Temple and Schur bounds for Mn₄ as an open chain of 4

Sites 1, 4 are Mn⁴⁺ (s = 3/2); sites 2, 3 are Mn³⁺ (s = 2). H = Σ J Sᵢ·Sⱼ over 3 bonds (model values, cm⁻¹):
J = 24 on 1–2
J = 20 on 3–4
J = 3 on 2–3
Bound E(S), the lowest energy of total spin S, and find the ground state's spin.

Bounds are rounded outwards (lower ones down, upper ones up), and the terms of Schur's sum are rounded up. Errors and differences come from the printed numbers.

With S(…) summing spins, H is H₀ = 24 S₁·S₂ + 20 S₃·S₄ plus V = 3 S₂·S₃. If S(1,2) and S(3,4) have spins a and b, H₀ has Kambe's levels ε = 12 a(a+1) + 10 b(b+1) − 214.5. Also 3 S₂·S₃ ≥ −3×2×(2 + 1) = −18.

By Weyl, a sector's nth level is at least its nth ε − 18; ρ is this bound for n = 2. Its first Kambe state has ⟨H⟩ = η ≥ E, where each bond of V adds J × projection factors × the dot product of the groups it joins. V's squared elements w to other states follow from 6j symbols, and only nonzero ones are listed. Temple gives E ≥ η − Σw/(ρ − η) if η < ρ. The Schur complement gives E ≥ L if L < ρ and Σ w/(ε − 18 − L) ≤ η − L.

S = 0, 4 multiplets: (a, b) = (1/2, 1/2) at ε = −198, (3/2, 3/2) at −132, (5/2, 5/2) at −22, (7/2, 7/2) at 132.
  η = −198 + 3×2×2×(−3/4) = −207, and ρ = −150.
  To (3/2, 3/2) at −132: w = 3²×9/2 = 40.5
  Temple: E ≥ −207 − 40.5/57 ≥ −207.711.
  Schur: L = −207.702 works, as 40.5/57.702 ≤ 0.701883 ≤ 0.702.

S = 1, 10 multiplets: (a, b) = (1/2, 1/2) at ε = −198, (1/2, 3/2) at −168, (3/2, 1/2) at −162, (3/2, 3/2) at −132, …
  η = −198 + 3×2×2×(1/4) = −195, and ρ = −186.
  To (1/2, 3/2) at −168: w = 3²×4 = 36
  To (3/2, 1/2) at −162: w = 3²×4 = 36
  To (3/2, 3/2) at −132: w = 3²×5/2 = 22.5
  Temple: E ≥ −195 − 94.5/9 ≥ −205.500.
  Schur: L = −199.862 works, as 36/13.862 + 36/19.862 + 22.5/49.862 ≤ 2.5971 + 1.8126 + 0.4513 = 4.861 ≤ 4.862.

Diagonalization certifies −207.59348 ≤ E(0) ≤ −207.59347. Errors from that upper end, relative to η − E ≈ −207 + 207.59347 = 0.59347, with Schur and Ritz keeping the lowest Kambe states exactly:
  Weyl: ≥ −216 (1417%)
  Temple: ≥ −207.711 (20%)
  1 state: ≥ −207.702 (18%), ≤ −207 (100%)
  2 states: ≥ −207.59354 (0.012%), ≤ −207.5921 (0.23%)
  3 states: ≥ −207.59348 (<0.01%), ≤ −207.59347 (<0.01%)
With the true second level, about −138.8543, in place of ρ, Temple's formula would give −207 − 40.5/68.1457 ≈ −207.59431, an error of 0.14%.

For other spins Weyl gives E(2) ≥ −186 from (1/2, 3/2), E(3) ≥ −150 from (3/2, 3/2), E(4) ≥ −100 from (3/2, 5/2), and no less for the rest. So S = 0 is lowest, by between −199.862 + 207.59347 = 7.73147 and −195 + 207.59348 = 12.59348 cm⁻¹.